Ground-state conditions on ⟨ZZ⟩ for the transverse-field Ising antiferromagnet on the pendant-spin maple-leaf lattice, J = (1, 1, 1, 1), h = 4

Spins 1/2 with Pauli matrices X, Y, Z sit on the infinite maple-leaf lattice with one extra site hanging from every site. Its 2D cell has twelve sites (A1 to A6, B1 to B6), and A6(0,−1) is A6 shifted by (0,−1) cells. Each cell's 21 bonds form four symmetry classes:
class 1, J₁ = 1: A1–A2, A1–A5, A2–A5, A3–A4, A3–A6, A4–A6 (making triangles)
class 2, J₂ = 1: A1–A6(0,−1), A2–A3, A4–A5(−1,0) (making dimers)
class 3, J₃ = 1: A1–A3(0,−1), A1–A4(1,0), A2–A4, A2–A6(0,−1), A3–A5, A5–A6(1,0) (making hexagons)
class 4, J₄ = 1: A1–B1, A2–B4, A3–B5, A4–B3, A5–B6, A6–B2 (to the pendant sites, making dimers)
H = Σ J ZᵢZⱼ − h Σ Xᵢ counts each bond once, with h = 4. Bound z₃, the mean of ⟨ZZ⟩ over the class-3 bonds, from both sides, for every periodic state that has the least energy per site, e.

Bounds and ranges are rounded outwards (lower ends down, upper ends up). Widths and percentages come from the printed numbers.

Let z₁, z₂, z₃, z₄ be the means of ⟨ZZ⟩ over each class and x(A), x(B) those of ⟨X⟩ over each letter's sites. Then e = 0.5 z₁ + 0.25 z₂ + 0.5 z₃ + 0.5 z₄ − 2x(A) − 2x(B). A ground state is stationary, ⟨[H, O]⟩ = 0 for any local O. It is also stable, ⟨P†[H, P]⟩ ≥ 0, as no local operator P can lower its energy (Bratteli–Kishimoto–Robinson). Both conditions are linear in the state, so they survive averaging over symmetries.

Call A1 site 0 and its neighbours A2, A5, A6(0,−1), A3(0,−1), A4(1,0), B1 sites 1 to 6. Then
  [H, Z₀]/2i = 4Y₀
  [H, Y₀]/2i = −4Z₀ − X₀Z₁ − X₀Z₂ − X₀Z₃ − X₀Z₄ − X₀Z₅ − X₀Z₆
For P = aZ₀ + ibY₀, stability reads a²(4x(A)) + 2ab(4) + b²(4x(A) − 2z₁ − z₂ − 2z₃ − z₄) ≥ 0 for all real a and b. So x(A) > 0 and, since |⟨ZZ⟩| ≤ 1, the determinant gives 4x(A)² + 6x(A) ≥ 4. That alone proves x(A) ≥ 0.500.
Stationarity of Y₀Z₁, with equivalent strings merged, is
  −x(A) + 4⟨Y₀Y₁⟩ − 4z₁ − ⟨X₀Z₁Z₂⟩ − ⟨X₀Z₁Z₃⟩ − ⟨X₀Z₁Z₄⟩ − ⟨X₀Z₁Z₅⟩ − ⟨X₀Z₁Z₆⟩ = 0.

Any state bounds e from above. These repeat a unit along the given cell vectors, perhaps with commuting or disjoint gates on top, so that interval arithmetic can evaluate them on the infinite lattice.
optimized unit | repeated by | e ≤
twelve unentangled spins | (1,0) (0,1) | −4 + 10⁻⁶
twelve spins with 21 commuting gates exp(−iθSᶻSᶻ), one a bond, in local axes | (1,0) (0,1) | −4.0937
one 12-site cluster | (1,0) (0,1) | −4.0722
one 11-site, one 10-site and three 1-site clusters joined by four 4-site gates | (1,2) (1,0) | −4.0904

The matrix ⟨P†Q⟩ over any list of operators is positive semidefinite in every state. A ground state averaged over symmetries keeps its energy, so entries can be equated under translations and 6 point operations, and many vanish or coincide by spin symmetries and time reversal. Optimizing over the remaining entries, or moments, is a semidefinite program, whose dual certificate is verified in interval arithmetic. Lists are centred on A1 and B1, with 1 included, and reach is the sum of an operator's sites' distances from the centre, in bonds. This positivity uses X, Y, Z to reach 2 (63+21); H's own bond strings to reach 2 (10+1); other Pauli strings on bonds to reach 2 (80+8). Stability uses X, Y, Z to reach 1 (21+6); bond strings to reach 1 (54+9). The equations come from those short products O of two listed operators whose commutator needs no new moment. Each row minimizes and maximizes z₃, and also e where no trial energy is assumed.
row | constraints | moments | equations | z₃ | width, of the possible 2 | e | seconds for z₃
1 | positivity, and e at most the unentangled state's | 1114 | 0 | −0.379 to 0.118 | 25% | ≥ −4.0998 | 2
2 | positivity, and e at most the best trial state's | 1114 | 0 | −0.179 to −0.060 | 6.0% | ≥ −4.0998 | 2
3 | positivity and stationarity, with no trial state | 1114 | 52 | −0.753 to 0.778 | 77% | −4.0997 to 4.1559 | 1
4 | row 3, and stability for P on one site | 1114 | 52 | −0.200 to −0.055 | 7.3% | −4.0997 to −4.0037 | 2
5 | row 3, and stability for sums of one-site operators | 1114 | 52 | −0.129 to −0.103 | 1.3% | −4.0997 to −4.0913 | 2
6 | row 5, with bond strings in those sums | 1394 | 118 | −0.122 to −0.106 | 0.80% | −4.0997 to −4.0967 | 6
7 | row 6 without stationarity | 1394 | 0 | −0.134 to −0.102 | 1.6% | −4.0997 to −4.0953 | 4
8 | row 6, and e at most the best trial state's | 1394 | 118 | −0.122 to −0.106 | 0.80% | ≥ −4.0997 | 7
9 | row 8 with longer lists | 3464 | 166 | −0.118 to −0.110 | 0.40% | ≥ −4.0990 | 60

Row 9 takes X, Y, Z to reach 3 (135+63); H's own bond strings to reach 5 (63+27) for positivity. The trial energy alone (row 2) leaves a window of 0.119, stability and stationarity alone (row 6) leave 0.016, and together (row 8) they leave 0.016. With no wavefunction at all, the conditions prove e ≤ −4.0967, which beats every trial state here.

The rows' certificates aren't printed. Row 9 gives the best lower bound on e, and row 6 the best upper one. So −4.0990 ≤ e ≤ −4.0967, which is 0.0967 to 0.0990 below the unentangled state's −4. Diagonalizing 12 sites with periods (1,0) (0,1) gives an uncertified −4.0843, which the upper bound rules out for the infinite lattice.
The result is −0.118 ≤ z₃ ≤ −0.110, from row 9. The unentangled state has 0.000, which is ruled out, and the best trial state has −0.100, which is ruled out. Row 8 also bounds other symmetry-averaged means:
mean | proved range
z₁ | −0.099 to −0.089
z₂ | −0.095 to −0.084
z₄ | −0.129 to −0.127
ZZ on A1–B4 (2 steps apart) | 0.016 to 0.019
ZZ on A1–B6 (2 steps apart) | 0.016 to 0.019
ZZ on A1–A6(1,−1) (3 steps apart) | −0.071 to 0.057

At other fields, row 6 needs no trial state to give:
h | z₃ | e | width of e's range, relative to its lower end
1 | −0.833 to 0.044 | −1.4192 to −1.2278 | 13%
2 | −0.417 to −0.150 | −2.2004 to −2.1601 | 1.8%
3 | −0.179 to −0.130 | −3.1315 to −3.1227 | 0.28%
5 | −0.095 to −0.088 | −5.0806 to −5.0793 | 0.026%
6 | −0.079 to −0.075 | −6.0679 to −6.0671 | 0.013%
8 | −0.059 to −0.057 | −8.0516 to −8.0513 | 0.0037%